Adsorbed layer on the honeycomb lattice, with a hard core and V₇

The infinite honeycomb lattice consists of the integer points (x, y) with x − y not divisible by 3, with metric R² = x² + xy + y². Each site has an occupation n = 0 or 1, and H = Σ V nᵢnⱼ, counting each pair once, with couplings labelled by symmetry class. No two particles may form a pair of class 1, 2, 3, 4, 5 or 6. The particles model adatoms on the threefold hollows of a close-packed layer, ignoring any lower symmetry of the substrate.

class | R² | example | pairs per site
1 | 1 | (1,0) to (0,1) | 3/2
2 | 3 | (2,0) to (0,1) | 3
3 | 4 | (−1,0) to (1,0) | 3/2
4 | 7 | (−2,0) to (0,1) | 3
5 | 9 | (−2,0) to (1,0) | 3
6 | 12 | (−2,0) to (0,2) | 3
7 | 13 | (4,0) to (0,1) | 3

Bound the least energy per site E₀ at each coverage θ from 0 to close packing, for V₇ = −1 and 1.

With spatial averages θ = ⟨n⟩ and P = ⟨nᵢnⱼ⟩, the energy per site is E = 3V₇P₇. An inequality that holds in every state of a small cluster can be averaged over all the cluster's symmetry images. That makes it a linear constraint on these moments in any configuration, periodic or not. Below, a, b, c, … are the values on a cluster's sites, in order, and brackets give the classes of their pairs. Coexisting domains of two structures attain the chord between their points (θ, E). Kanamori's method proves a chord to be E₀ by writing E minus the chord as a sum of nonnegative terms.

For V₇ = −1, E = −3P₇. A search of periodic cells suggests these structures, with moments (θ, P₇):
I: the empty lattice; (0, 0); E = 0
II: particles only where 2x + 7y ≡ 1, 14 mod 36 (24-site cell); (1/12, 1/24); E = −1/8
III: particles only where 4x − y ≡ 1, 17 mod 33 (22-site cell); (1/11, 1/33); E = −1/11

On the triangle a (1,−1), b (4,0), c (0,1) [ac excluded; ab, bc in class 7], the integer N = a−b+c has ⟨N⟩ = θ and ⟨N²⟩ = 3θ − 4P₇, so N(N−1) ≥ 0 gives L₁ = θ − 2P₇ ≥ 0.
Chord I–II is exact, as E + (3/2)θ = (3/2)L₁ ≥ 0.
On the 16-site cluster a (0,−1), b (1,−1), c (3,−1), d (4,−1), e (−1,0), f (1,0), g (2,0), k (4,0), l (−1,1), m (0,1), o (2,1), p (3,1), r (0,2), s (1,2), t (−1,3), u (1,3), add these lines, whose means follow the arrows:
  3(a + d) − 2(b + c + f + g + l + m + o + p + r + s + t + u) → −18θ
  −3(as + at + dr + du) → −12P₇
  2(bu + ct + lp) − 6ad → 0, in a further class 8, with R² = 16
  3(eu + kt) − 3(ap + dl) → 0, in a further class 9, with R² = 19
  3(au + dt) − 3(ak + de) → 0, in a further class 10, with R² = 21
Over 44 allowed states the least sum is −2, so L₂ = 1 − 9θ − 6P₇ ≥ 0.
Chord II–III is exact, as E − ((9/2)θ − 1/2) = (1/2)L₂ ≥ 0.
On a (2,−2), b (3,−2), c (0,−1), d (1,−1), e (3,−1), f (−1,0), g (1,0), k (2,0), l (−1,1), m (0,1), o (2,1), p (0,2), r (1,2) [72 pairs excluded; ar, bl, bp, cr, ef, fo in 7], N = a+b+c+d+e+f+g+k+l+m+o+p+r has ⟨N⟩ = 13θ and ⟨N²⟩ = 13θ + 12P₇, so (N−1)(N−2) ≥ 0 gives L₃ = 1 − 13θ + 6P₇ ≥ 0.
Also 1/11 − θ = (1/22)L₂ + (1/22)L₃, so III is close-packed.

So at chemical potential μ the ground state has θ = 1/12 for −3/2 < μ < 9/2. A linear program at fixed θ also bounds E₀, starting from the range that the one-site moment leaves each term alone (Fréchet's inequalities). The table gives its bound at the θ of II and III as larger clusters are admitted, and the worst gap there, relative to |E| = 1/8 of II.

θ | 1/12 | 1/11 | gap
each term alone (Fréchet) | −1/4 | −3/11 | 145%
plus L on ≤ 3 sites | −1/8 | −3/22 | 36%
plus L on ≤ 13 sites | −1/8 | −3/22 | 36%
plus L on ≤ 16 sites | −1/8 | −1/11 | 0

For V₇ = 1, E = 3P₇. The candidates are:
I: θ = 0, E = 0
IV: particles only at (5,−3), (0,1), (5,1), (1,5), with periods (9,0), (0,9) (54-site 3√3×3√3 cell); (2/27, 0); E = 0
V: particles only where 4x − y ≡ 1, 17 mod 36 (24-site cell); (1/12, 1/72); E = 1/24
III: θ = 1/11, E = 1/11

Chord I–IV is exact, as E = 3P₇ ≥ 0.
On a (2,−2), b (3,−2), c (0,−1), d (1,−1), e (3,−1), f (4,−1), g (−1,0), k (1,0), l (2,0), m (4,0), o (−1,1), p (0,1), r (2,1), s (3,1), t (−2,2), u (0,2), v (1,2), w (3,2), β (−1,3), γ (1,3), add:
  −2(c + f + o + s) − 3(g + m) − 4(a + b + d + e + k + l + p + r + u + v) → −54θ
  4(as + av + bo + bu) + 3(dm + eg + gr + mp) + 2(cv + cβ + fu + fγ) → 36P₇
  2(aw + bt) + cm + fg + gs + mo − 2(cγ + fβ + ow + st) → 0, in class 10
  2gm − 2tw → 0, in a further class 11, with R² = 25
Over 83 allowed states the least sum is −4, so L₄ = 2 − 27θ + 18P₇ ≥ 0.
Chord IV–V is exact, as E − ((9/2)θ − 1/3) = (1/6)L₄ ≥ 0.
Chord V–III is exact, as E − ((13/2)θ − 1/2) = (1/2)L₃ ≥ 0.
So θ = 2/27 for 0 < μ < 9/2 and θ = 1/12 for 9/2 < μ < 13/2. At θ = 1/11 the linear program's bound, with Fréchet's inequalities always kept, drops from 1/11 to 5/66 without L₃. No other single L matters there.

The searches whose results were kept took 0.7 s, with candidate clusters and inequalities already listed.